Weighted clusters for the spin-1/2 Heisenberg model on the frustrated bilayer honeycomb lattice, J = (1, 0.6, 0.4)

Spins 1/2 sit on the infinite frustrated bilayer honeycomb lattice. Its 2D cell has four sites (A1 to A4), and A4(−1,0) is A4 shifted by (−1,0) cells. Each cell's 14 bonds form three symmetry classes:
class 1, J₁ = 1: A1–A4, A1–A4(−1,0), A1–A4(0,−1), A2–A3, A2–A3(1,0), A2–A3(0,1) (in a layer, making separate nets)
class 2, J₂ = 0.6: A1–A3, A2–A4 (rungs, making dimers)
class 3, J₃ = 0.4: A1–A2, A1–A2(−1,0), A1–A2(0,−1), A3–A4, A3–A4(−1,0), A3–A4(0,−1) (diagonals between the layers, making separate nets)
H = Σ J Sᵢ·Sⱼ counts each bond once, with ħ = 1. Bound the ground-state energy per site, e.

Bounds are rounded outwards (lower ones down, upper ones up), and a tiny safety margin can shift even round values. Unless stated otherwise, gaps and percentages come from the printed numbers.

Let c₁, c₂, c₃ be the means of ⟨S·S⟩ over each class. Then e = 1.5 c₁ + 0.3 c₂ + 0.6 c₃. Adding angular momenta shows 3c₁ ≥ −5/4 on a three-arm star (A1, A4, A4(−1,0), A4(0,−1)), 3c₁ + c₃ ≥ −3/2 on a four-arm star (A1, A2, A4, A4(−1,0), A4(0,−1)) and c₁ + c₂ + c₃ ≥ −3/4 on a triangle (A1, A2, A3). Multiplying by 0.1, 0.3 and 0.3 and summing gives e ≥ −0.8000.

Any state bounds e from above. These repeat a unit along the given cell vectors, perhaps with commuting or disjoint gates on top, so that interval arithmetic can evaluate them on the infinite lattice.
optimized unit | repeated by | e ≤
four unentangled spins | (1,0) (0,1) | −0.45 + 10⁻⁶
four spins with 14 commuting gates exp(−iθSᶻSᶻ), one a bond, in local axes | (1,0) (0,1) | −0.5760
one 12-site cluster | (1,1) (1,−2) | −0.5465
one 12-site cluster joined by three 4-site gates | (1,1) (1,−2) | −0.5893

For Anderson's cluster bound, spread one cell's total couplings, 6 for c₁, 1.2 for c₂ and 2.4 for c₃, over the matching terms in a cluster, to make an operator W. Averaged over its symmetry copies, ⟨W⟩ = 4e in the ground state, so e ≥ λ/4 for its lowest eigenvalue λ. The weights can be tuned, and other terms added with weights that cancel over equivalent places, since neither changes that average. These are six of 45 clusters tried with tuned weights, each the best trade-off of bound and simplicity in its size range, except II, picked as a weaker contrast:
I, a triangle with two of its nine neighbours: A1, A2, A3, A3(1,0), A3(0,1)
II, A1 with four of its seven neighbours: A1, A3, A4, A4(−1,0), A4(0,−1)
III, a class-2 bond with its six neighbours: A1, A3, A2, A4, A2(−1,0), A2(0,−1), A4(−1,0), A4(0,−1)
IV, a tetrahedron with six of its eight neighbours: A1, A2, A3, A4, A1(1,0), A1(0,1), A3(1,0), A3(0,1), A2(−1,0), A2(0,−1)
V, a triangle with eight of its nine neighbours and two further sites: A1, A2, A3, A2(−1,0), A2(0,−1), A4(−1,0), A4(0,−1), A3(1,0), A3(0,1), A1(1,0), A1(0,1), A3(1,−1), A3(−1,1)
VI, a triangle with its nine neighbours and four further sites: A1, A2, A3, A4, A2(−1,0), A2(0,−1), A4(−1,0), A4(0,−1), A3(1,0), A3(0,1), A1(1,0), A1(0,1), A3(−1,0), A3(0,−1), A1(−1,0), A1(0,−1)

The table has certified lower bounds on e, with the number of free weights in brackets. The gap is from a row's best bound to the best trial state's energy, relative to that energy's magnitude, 0.5893.
cluster | sites | bonds by class | equal weights | tuned weights | added pair terms | added four-site terms | gap | seconds
I | 5 | 3+1+1 | −0.7306 | −0.7155 (1) | −0.7154 (2) | −0.7154 (3) | 21% | <0.1
II | 5 | 3+1+3 | −0.8001 | none free | none free | none free | 36% | <0.1
III | 8 | 6+4+6 | −0.6674 | −0.6624 (1) | none free | none free | 12% | 0.3
IV | 10 | 8+4+8 | −0.6981 | −0.6613 (10) | −0.6611 (18) | −0.6611 (176) | 12% | 2
V | 13 | 9+5+9 | −0.7669 | −0.6550 (10) | −0.6407 (31) | not run | 8.7% | 5
VI | 16 | 14+8+14 | −0.6986 | −0.6440 (10) | −0.6295 (24) | not run | 6.8% | 32
On VI, tuned weights close 50% of the gap from −0.6986 and added pair terms 13%.

Number the sites of VI from 1 to 16. Each row's terms share its weight evenly.
for | terms | equal weight | mean in a ground state of that W | tuned weight
c₁ | 1–4, 2–3 | 6/7 | −0.292 | 1.78
c₁ | 1–7, 1–8, 3–5, 3–6 | 12/7 | −0.323 | 2.34
c₁ | 2–9, 2–10, 4–11, 4–12 | 12/7 | −0.433 | 1.46
c₁ | 5–13, 6–14, 7–15, 8–16 | 12/7 | −0.591 | 0.42
c₂ | 1–3 | 0.15 | 0.207 | 0.01
c₂ | 2–4 | 0.15 | 0.177 | 0.04
c₂ | 5–7, 6–8 | 0.3 | 0.138 | 0.63
c₂ | 9–11, 10–12 | 0.3 | 0.215 | 0.4
c₂ | 13–15, 14–16 | 0.3 | 0.151 | 0.12
c₃ | 1–2, 3–4 | 12/35 | −0.192 | 0.65
c₃ | 1–5, 1–6, 3–7, 3–8 | 24/35 | −0.182 | 0.94
c₃ | 2–11, 2–12, 4–9, 4–10 | 24/35 | −0.211 | 0.53
c₃ | 5–15, 6–16, 7–13, 8–14 | 24/35 | −0.159 | 0.28
Equal weights let c₁ be −0.591 on 5–13 but −0.292 on the equivalent 1–4. Tuning gives these two terms the weights 0.11 and 0.89, and both means become −0.383 in a mixture of the tuned W's lowest states. For total Sᶻ = 0, 1, 2, 3, 4, W's lowest levels are −2.5767, −2.5767, −2.5759, −2.4089, −2.1674, and no other sector goes below the least of them. With these rounded weights, interval Cholesky factorization proves W ≥ −2.5768, so e ≥ −0.6442. The table's −0.6440 comes from a separate certificate, with the weights tuned to seven decimals.

That optimum still tells apart operators that the lattice makes equivalent. Added terms equalize the sets (a) and (b) in turn, each the best of up to four tried, using ten of the 14 further free weights.
set | added terms | mean just before its turn | weight
(a) | S·S on 1–11, 1–12, 3–9, 3–10 | 0.220 | −0.242
(a) | S·S on 1–15, 1–16, 3–13, 3–14 | 0.193 | −1.537
(a) | S·S on 2–5, 2–6, 4–7, 4–8 | 0.222 | 0.637
(a) | S·S on 5–6, 7–8 | 0.233 | 0.594
(a) | S·S on 9–10, 11–12 | 0.249 | 0.313
(a) | S·S on 13–14, 15–16 | 0.230 | 0.235
(b) | S·S on 1–9, 1–10, 3–11, 3–12 | 0.194 | 0.007
(b) | S·S on 1–13, 1–14, 3–15, 3–16 | 0.186 | −0.855
(b) | S·S on 2–7, 2–8, 4–5, 4–6 | 0.193 | 0.132
(b) | S·S on 5–8, 6–7 | 0.215 | 0.28
(b) | S·S on 9–12, 10–11 | 0.229 | 0.231
(b) | S·S on 13–16, 14–15 | 0.232 | 0.205
The 13 earlier weights are now 1.986, 2.716, 1.28, 0.018, 0.207, 0.301, 0.263, 0.227, 0.202, 0.817, 0.921, 0.66, 0.002. With this rounding, W ≥ −2.5191, so e ≥ −0.6298, a gain of 0.0144. With unrounded weights, the two steps bring 65% and 35% of the gain. The table's −0.6295 comes from a separate certificate, with all 24 free weights tuned to seven decimals.

The best lower bound is the table's entry for VI with added pair terms, whose certificate isn't printed. So −0.6295 ≤ e ≤ −0.5893, which is 0.1393 to 0.1795 below the unentangled state's −0.45. Diagonalizing 20 sites with periods (2,−3) (1,1) gives an uncertified −0.6294.
uncertified mean | optimum of cluster VI | best trial state | difference × coefficient in e
c₁ | −0.3734 | −0.3477 | 0.0386
c₂ | 0.1940 | 0.2084 | 0.0043
c₃ | −0.2127 | −0.2173 | −0.0028
The last column adds up to 0.0401, which differs from cluster VI's gap of 0.0402 owing to rounding.

Retuning cluster V, without added terms, at other values of J₂ gives these bounds, beside its uncertified means:
J₂ | e ≥ | c₁ | c₂ | c₃
0 | −0.7198 | −0.37 | 0.23 | −0.27
0.2 | −0.6974 | −0.38 | 0.22 | −0.26
0.4 | −0.6756 | −0.38 | 0.21 | −0.25
0.8 | −0.6366 | −0.39 | 0.16 | −0.20
1 | −0.6267 | −0.39 | 0.01 | −0.08
1.4 | −0.6809 | −0.32 | −0.48 | 0.22
Used as a trial state at another J₂, the original ground state has energy e + (0.5 c₂)(J₂ − 0.6), which can't be below that row's bound. Since e ≤ −0.5893, J₂ = 1 gives c₂ ≥ (−0.6267 + 0.5893)/0.2 ≥ −0.187.